A moment hierarchy for spins 3/2 on a polyhedron of 14 triangles and 9 quadrilaterals

All 18 sites have spin s = 3/2. H = Σ J Sᵢ·Sⱼ over 39 bonds:
J = 1 on the path 1–2–…–18, 1–3, 1–6, 1–7, 2–8, 2–9, 3–5, 4–9, 4–10, 5–11, 5–12, 6–12, 7–13, 7–14, 8–14, 9–15, 10–15, 10–17, 11–17, 12–18, 13–18, 14–16, 16–18
It has 6.9×10¹⁰ states and 6 site symmetries. Enclose its ground-state energy E₀.

Bounds are rounded outwards (lower ones down, upper ones up). Gaps and percentages come from the printed bounds.

Luttinger–Tisza. As a matrix, J + diag(μ) ⪰ 0 for μ = 2 on {1,2,3,5,7,9,10,12,14,16,17,18} and 3 on {4,6,8,11,13,15}. Then H + ½Σ μSᵢ² is a sum of squares, and E₀ ≥ −½Σ μ s(s+1) = −½(12×2×3.75 + 6×3×3.75) ≥ −78.750. With s² instead, unentangled states have ⟨H⟩ ≥ −47.250.

Or split H into solvable pieces and their symmetry images, and add up the minima. S(A) sums the spins on the sites A:
  0.5 S(4,15)·S(9,10) ≥ −0.5×3×(3 + 1) = −6; likewise S(5,12)·S(6,11) and S(7,14)·S(8,13)
  0.5 S(1,2,3)² ≥ 0.5×(1/2)×(3/2) = 0.375; likewise S(16,17,18)²
  0.5 S(1,6,7)² ≥ 0.5×(1/2)×(3/2) = 0.375; likewise S(2,8,9)², S(3,4,5)², S(10,11,17)², S(12,13,18)² and S(14,15,16)²
  0.25 S(4,9,10)² ≥ 0.25×(1/2)×(3/2) = 0.1875; likewise S(5,6,12)², S(5,11,12)², S(7,8,14)², S(7,13,14)² and S(9,10,15)²
Pairs in several pieces get their full J: 2×0.5 = 1 on 4–9, 4–10, 5–12 (and pairs equivalent by symmetry). Subtract the squares' s(s+1) terms, 16.5×3.75 = 61.875. So E₀ ≥ −3×6 + 2×0.375 + 6×0.375 + 6×0.1875 − 61.875 = −75.75. Luttinger–Tisza's optimum would make 0.5 S(4,15)·S(9,10) ≈ −7.5, below its minimum.

Matrix-product states of spin 0 keeping 10, 30, 100 and 300 multiplets (55 s) certify E₀ ≤ −55.690, −57.470, −58.396 and −58.751. From below, minimize ⟨H⟩ over moments that obey ⟨O†O⟩ ≥ 0 for O in a growing span of operators, and two commutator conditions that any ground state meets. Quadratics are Sᵢ·Sⱼ, Sᵢ×Sⱼ and the symmetric traceless tensors SᵢᵃSⱼᵇ (also with i = j). Gaps are relative to the best trial energy, −58.751:
  the identity and the 18 spins, which is Luttinger–Tisza with the best μ (30 moments, <0.1 s): E₀ ≥ −78.750, gap 34%
  + quadratics on the 39 bonds (503 moments, 0.3 s): E₀ ≥ −62.491, gap 6.4%
  + quadratics on 108 pairs within distance 2 (1888 moments, 7 s): E₀ ≥ −62.068, gap 5.6%
  + quadratics on all 153 pairs (2052 moments, 13 s): E₀ ≥ −61.793, gap 5.2%
  + ⟨[H, Sᵢ·Sⱼ×Sₖ]⟩ = 0 (2052 moments, 12 s): E₀ ≥ −61.683, gap 5.0%
  + ⟨[O†, [H, O]]⟩ ≥ 0 (2052 moments, 36 s): E₀ ≥ −61.225, gap 4.2%
So −3.4014 ≤ E₀/18 ≤ −3.2639. Entanglement gains at least −47.25 + 58.751 = 11.501, and the enclosure's width, 2.474, is 22% of that.

The quadratics gain 16.957 in reaching −61.793. That bound falls to −63.619 (11% of the gain lost) without Sᵢ·Sⱼ, falls to −73.433 (69% of the gain lost) without Sᵢ×Sⱼ and falls to −61.847 (under 1% of the gain lost) without the tensors.

Uncertified mean ⟨Sᵢ·Sⱼ⟩ in the last relaxation (trial state in brackets), for 54 of the 153 pairs:
  distance 1: −1.56 (−1.48) on 6 pairs like 1–2, −1.45 (−1.42) on 6 pairs like 1–6, −1.62 (−1.52) on 6 pairs like 1–7, −1.34 (−1.18) on 6 pairs like 4–5, −2.51 (−2.58) on 6 pairs like 4–9, −2.50 (−2.54) on 6 pairs like 4–10, 1.56 (1.84) on 3 pairs like 5–12
  distance 2: 0.06 (−0.05) on 6 pairs like 1–4
  distance 3: −0.12 (0.07) on 6 pairs like 1–10
  distance 4: 1.01 (0.79) on 3 pairs like 1–17
The pieces' gap of 29% arises as the trial state's unrounded correlations give 0.5 S(4,15)·S(9,10) ≈ −5.11 against −6, 0.5 S(1,2,3)² ≈ 1.19 against 0.375, 0.5 S(1,6,7)² ≈ 1.5 against 0.375 and 0.25 S(4,9,10)² ≈ 1.18 against 0.1875.

With ⟨H⟩ at most the trial energy, quadratics and commutators certify that in any ground state ⟨Sᵢ·Sⱼ⟩, averaged over the 3 pairs like 5–12, is in [−0.92, 2.22], which leaves its sign open. Likewise S(S+1) ≤ 14.9, so the total spin is at most 3.